Consistent marginals for the spin-1 Ising–Heisenberg J₁–J₃ chain

Each site n ∈ ℤ has a spin Sₙ of length 1 (ħ = 1), and

H = Σₙ [SᶻₙSᶻₙ₊₁ + 2 Sₙ·Sₙ₊₃].

Bound the ground-state energy per site, e, by requiring a cluster's density matrix to look translation invariant.

Gaps and percentages come from the printed, rounded numbers.

On S₁…S₄, sharing each term equally among its copies gives

K = (1/3) (Sᶻ₁Sᶻ₂ + Sᶻ₂Sᶻ₃ + Sᶻ₃Sᶻ₄) + 2 S₁·S₄,

whose translates add up to H. The lowest sectors of K begin at −4.4734 for total Sᶻ = 0 (19 states), −4.036 for ±1 (16) and −11/3 for ±2 (10). The lowest is a root of 9λ³ + 45λ² − 13λ − 153. So e ≥ −4.474 (bounds are verified and rounded outwards). Averaged over translations, the true state has the same reduced density matrix (marginal) on S₁S₂S₃ and S₂S₃S₄, and minimizing ⟨K⟩ under that condition raises the bound to −4.155. To see what matters, each row below requires one more operator to have the same mean on all its copies in the cluster. Each was picked for its gain and simplicity, from up to 13 tried at that step.

operator | copies' means in the previous optimal density matrix | e ≥ | part of the full gain so far
SᶻₙSᶻₙ₊₁ | −0.40, −1.00, −0.40 | −4.208 | 83%
(Sᶻₙ)² | 0.73, 1.00, 1.00, 0.73 | −4.158 | 99%

The multipliers of these conditions add terms that cancel between translates. Rounded, they give the certificate

K′ = 0.6 Sᶻ₁Sᶻ₂ − 0.2 Sᶻ₂Sᶻ₃ + 0.6 Sᶻ₃Sᶻ₄ + 2 S₁·S₄ − 0.1 (Sᶻ₁)² + 0.1 (Sᶻ₂)² + 0.1 (Sᶻ₃)² − 0.1 (Sᶻ₄)².

The lowest sectors of K′ begin at −4.163 for total Sᶻ = 0, −4.155 for ±1 and −4.135 for ±2. The lowest is a root of 25λ³ + 80λ² − 191λ − 378. So e ≥ −4.163. The last row's −4.158 uses the multipliers before rounding, and the full −4.155 uses all the conditions, in separate certificates.

Matrix-product states of bond dimension χ give e ≤ −3.131 (χ = 2), −3.348 (χ = 4), −3.402 (χ = 8), −3.410 (χ = 16) and −3.412 (χ = 32). The best product state found has −3.000, so the correlation energy is about 0.412. The table's three lower bounds impose no condition, equal means for the terms of H, and equal marginals. The gap from the third to −3.412 is given relative to the correlation energy.

cluster | states | no condition | terms of H | marginals | gap | time
S₁…S₄ | 81 | −4.474 | −4.208 | −4.155 | 180% | 0.5 s
S₁…S₅ | 243 | −4.196 | −4.175 | −4.155 | 180% | 0.3 s

Hence −4.155 ≤ e ≤ −3.412. The lower bound comes from the marginals on S₁…S₄, by a separate certificate that is not printed. On S₁…S₅, operators outside H close 3% of the gap left at −4.175.

uncertified mean | optimum on 4 spins | on 5 | trial state
SᶻₙSᶻₙ₊₁ | −0.353 | −0.353 | −0.823
Sₙ·Sₙ₊₃ | −1.901 | −1.901 | −1.295
(Sᶻₙ)² | 0.732 | 0.732 | 0.915

The optimum has entropy 2.96 bits on S₁…S₄ but 4.28 on S₁S₂S₃, a drop that no translation-invariant state can have. On S₁…S₅ the drop is 1.4 bits.

With coefficient g on O = Sₙ·Sₙ₊₃, equal marginals within S₁…S₅ and freshly optimized trial states with χ ≤ 16 give:

g | e ≥ | e ≤ | product state | gap | ⟨O⟩ at the optimum | in the trial state
0.5 | −1.602 | −1.545 | −1.500 | 127% | −1.372 | −1.159
1 | −2.357 | −2.144 | −2.000 | 148% | −1.637 | −1.230
2 | −4.155 | −3.410 | −3.000 | 182% | −1.901 | −1.292
3 | −6.094 | −4.718 | −4.000 | 192% | −1.962 | −1.319
4 | −8.066 | −6.045 | −5.000 | 193% | −1.981 | −1.333